Bosons with frustrated hopping on the square lattice with diagonals at filling 1/4

Each site of the infinite square lattice with diagonals (both diagonals of every square are bonds) holds any number of bosons, n = b†b. A site has 4 side bonds and 4 diagonal bonds.
H = Σ_side K_ij + 2 Σ_diagonal K_ij + Σ u_i, with K_ij = b_i†b_j + h.c. and u = 50n(n − 1).
Bound e, the lowest energy per site at mean density ⟨n⟩ = 1/4.

Bounds and percentage ranges are rounded outwards (lower ends down, upper ends up). Gaps and other percentages come from the printed numbers.

Anderson's bound writes H as a sum of overlapping cluster Hamiltonians h, each at least its lowest level. A chemical potential handles the density: replacing u by v = u + 12n shifts e by 3. Each h conserves N = Σ n, so small N can be diagonalized (levels at or near the minimum are rounded down, to certified floors). For the tail of large N, h is bounded by a sum of one-site floors, since ±K_ij ≤ n_i + n_j.
A side bond has h = K₁₂ + (1/12)(v₁ + v₂). On |0, 2⟩, |1, 1⟩, |2, 0⟩ it is [31/3, √2, 0; √2, 2, √2; 0, √2, 31/3]. For N = 0…2 the lowest levels are 0, −0.0001, 1.545. For whole n the floor is (25/6)n² − (25/6)n ≥ 0 on each end, so h ≥ 0 for all N.
A diagonal bond has 2 times the h of a side bond.
So e ≥ −3 + 2 × (−0.0001) + 2 × (−0.0002) ≥ −3.001.

Trial states bound e from above. The best Gutzwiller product of one-site states that was found has probabilities P(0), P(1), … ≈ 0.751, 0.249, <0.001, … with |⟨b⟩| = 0.45; its phases are optimized over a 2-site cell. From its unrounded amplitudes, on-site energy 0.0523 and hopping −1.6085 give e ≤ −1.556. Products of clusters of 2 sites, holding 1/4 of the diagonal bonds, give −1.573. Those of 3 sites, holding 1/3 of the diagonal bonds, give −1.580. Those of 4 and 2 sites, holding 5/12 of the diagonal bonds, give −1.587.

In the table, a cluster's bonds first have equal weights within a class, each with its share of its ends. Then each u, n and bond gets its own weight. The chemical potential is optimized for every entry. Sectors up to the listed N are certified one by one. A 4-clique is four mutually bonded sites, and also counts as two triangles on one bond. Gaps from the reweighted bounds to −1.587 are relative to T = 1.63, the size of the hopping energy in the cluster product.
clusters | sites | N ≤ | states in the largest sector | e ≥ (equal) | e ≥ (reweighted) | gap | seconds
bonds | 2, 2 | 24 | 25 | −3.001 | −3.001 | 87% | 0.3
pairs of adjacent bonds of one class | 3, 3 | 4 | 15 | −3.001 | −3.001 | 87% | 0.1
triangles | 3 | 4 | 15 | −2.401 | −2.063 | 29% | 0.06
4-cliques | 4 | 5 | 56 | −2.001 | −2.001 | 25% | 0.06
two triangles on one bond | 4, 4, 4 | 5 | 56 | −2.285 | −2.001 | 25% | 0.5

At the optimum the 4-site cluster has N = 0, 1 and 2 with weights 0.16, 0.68 and 0.16, and P(n) ≈ 0.750, 0.250, <0.001, …, against 0.751, 0.249, <0.001, … in the cluster product. Thus −2.001 ≤ e ≤ −1.587, and the Gutzwiller bound is too high by 1.9% to 28% of T.

With the hopping scaled by s, using reweighted 4-cliques:
s | e ≥ | Gutzwiller e ≤ | its largest |⟨b⟩|
1/4 | −0.501 | −0.378 | 0.44
1/2 | −1.001 | −0.764 | 0.44
3/4 | −1.501 | −1.157 | 0.44
5/4 | −2.501 | −1.961 | 0.45
3/2 | −3.001 | −2.372 | 0.45
2 | −4.001 | −3.209 | 0.46
As e is concave in s, the true hopping energy at s = 1 is at least (−4.001 + 1.587)/1 = −2.414 and at most (−1.587 + 0.501)/0.75 = −1.448.